A Peierls distortion of the extended Hubbard model on the two-leg ladder at n = 1

Spin-½ electrons move on an infinite one-dimensional lattice with sites A, B, C and D in each cell. Each cell's bonds, with the far end's cell offset in brackets, are of two types:
  α (legs): A–C, B–D, C–A(1), D–B(1)
  β (rungs): A–B, C–D
Each site has three bonds.

  H = Σ_bonds [−t T_ij + V q_i q_j] + Σ_sites (U/2) q_i²,

with T_ij = Σ_σ (c†_iσ c_jσ + h.c.) and q_i = n_i − 1. Here t = 1, V = 0.5 and U = 4. There is n = 1 electron per site, and e is the ground-state energy per site. A static distortion multiplies t by 1 + u on A–C and D–B(1), and by 1 − u on B–D and C–A(1), at an elastic cost Ku² per site, with |u| ≤ 1. For which K does the minimum of Φ = e(u) + Ku² provably lie at u ≠ 0, and where?

Bounds on e, Φ and |u| are rounded outwards (lower ones down, upper ones up), and the limits on K down. Gaps come from the printed numbers.

Lower bounds come from Anderson's argument. In a symmetry-averaged state equivalent terms have equal means, so one cell of H has the same mean as any cluster operator h with the same total coefficient for each type of term. That mean is at least the lowest level of h over all particle numbers. All sites are equivalent. At u ≠ 0 only the symmetries that keep the distortion count, so some types split. The coefficients are optimized on the sites A0 C0 D0 A1, and then on A0 B0 C0 D0 A1 B1 C1 D1, there with T_ij and S_i·S_j allowed on further pairs (S_i the spin at i), in 5 s a point. Sites are named by position, so B1 is site B of cell 1. Upper bounds are from matrix-product states of bond dimension up to 56. The gap between the two is given relative to the energy 0.7515 that the undistorted trial state gains over uncorrelated sites, filled at random so as to minimize just the on-site terms. These have energy 0.

At u = 0, with sites numbered from 1 as listed, the coefficients on four sites round to
  h = −4(T_12 + T_24)/2 − 2 T_23 + 0.14(q_1² + q_4²)/2 + 7.79 q_2² + 0.07 q_3² + 2(q_1 q_2 + q_2 q_4)/2 + q_2 q_3.
With 0, 1, 2, … electrons the lowest levels are about 11.00, −0.90, −4.270, −4.245, −4.268, −4.245, −4.270, −0.90, 11.00. The proved minimum gives e ≥ −4.2704/4 = −1.0676. A separate certificate, not shown, has less rounded coefficients, and its own minimum over all particle numbers gives −1.0671.

At u = 0.5, the coefficients on four sites round to
  h = −3 T_12 − T_24 − 2 T_23 + 1.02 q_1² + 6.95 q_2² − 0.01 q_3² + 0.04 q_4² + q_1 q_2 + q_2 q_4 + q_2 q_3.
The levels are about 11.00, −0.39, −4.67, −4.741, −4.740, −4.741, −4.67, −0.39, 11.00. The proved minimum gives e ≥ −4.7411/4 ≥ −1.1853. A separate certificate with less rounded coefficients gives −1.1852.

The table's other lower bounds, including all those on 8 sites, come from separate certificates that are not shown. Unless stated otherwise, what follows uses the better lower bound in each row.
u | lower bound, 4 sites | lower bound, 8 sites | upper bound | gap
0 | −1.0671 | −0.8307 | −0.7515 | 11%
0.1 | −1.0715 | −0.8369 | – | –
0.2 | −1.0859 | −0.8599 | −0.8165 | 5.8%
0.3 | −1.1096 | −0.8991 | −0.8711 | 3.7%
0.4 | −1.1428 | −0.9513 | −0.9334 | 2.4%
0.5 | −1.1852 | −1.0135 | −1.0018 | 1.6%
0.6 | −1.2364 | −1.0838 | −1.0754 | 1.1%
0.8 | −1.3633 | −1.2400 | −1.2357 | 0.57%
1 | −1.5188 | −1.4160 | – | –

The lattice distorts if some trial state has Φ below the lower bound at u = 0:
  u = 0.2: −0.8165 is too high
  u = 0.3: (−0.8307 + 0.8711)/0.3² proves it for K < 0.448
  u = 0.4: (−0.8307 + 0.9334)/0.4² proves it for K < 0.641
  u = 0.5: (−0.8307 + 1.0018)/0.5² proves it for K < 0.684
  u = 0.6: (−0.8307 + 1.0754)/0.6² proves it for K < 0.679
  u = 0.8: (−0.8307 + 1.2357)/0.8² proves it for K < 0.632
So u ≠ 0 for every K < 0.684. The bound from four sites would reach K < 0.263. If the trial energy at u = 0 were exact, the limit would be 1.625.

A symmetry reverses u, and e is concave in u since H is linear in it. So between grid points e lies above the chords of the lower bounds. At K = 0.55 the best trial state has Φ ≤ −1.2357 + 0.55 × 0.8² ≤ −0.8837.
range of u | slope of the chord | Φ is at least | verdict
0 to 0.1 | −0.062 | −0.8325 | excluded
0.1 to 0.2 | −0.23 | −0.8379 | excluded
0.2 to 0.3 | −0.392 | −0.8496 | excluded
0.3 to 0.4 | −0.522 | −0.8633 | excluded
0.4 to 0.5 | −0.622 | −0.8760 | excluded
0.5 to 0.6 | −0.703 | −0.8858 | possible
0.6 to 0.8 | −0.781 | −0.8925 | possible
0.8 to 1 | −0.88 | −0.8880 | possible
Solving for the crossings, and rounding outwards, leaves 0.56 ≤ |u| ≤ 0.89.

At K = 0.38, u = 0.8 gives Φ ≤ −0.9925, which leaves 0.77 ≤ |u| ≤ 1. At K = 1, u = 0.3 gives Φ ≤ −0.7811, which leaves |u| ≤ 0.45. At K = 3, u = 0 gives Φ ≤ −0.7515, which leaves |u| ≤ 0.19.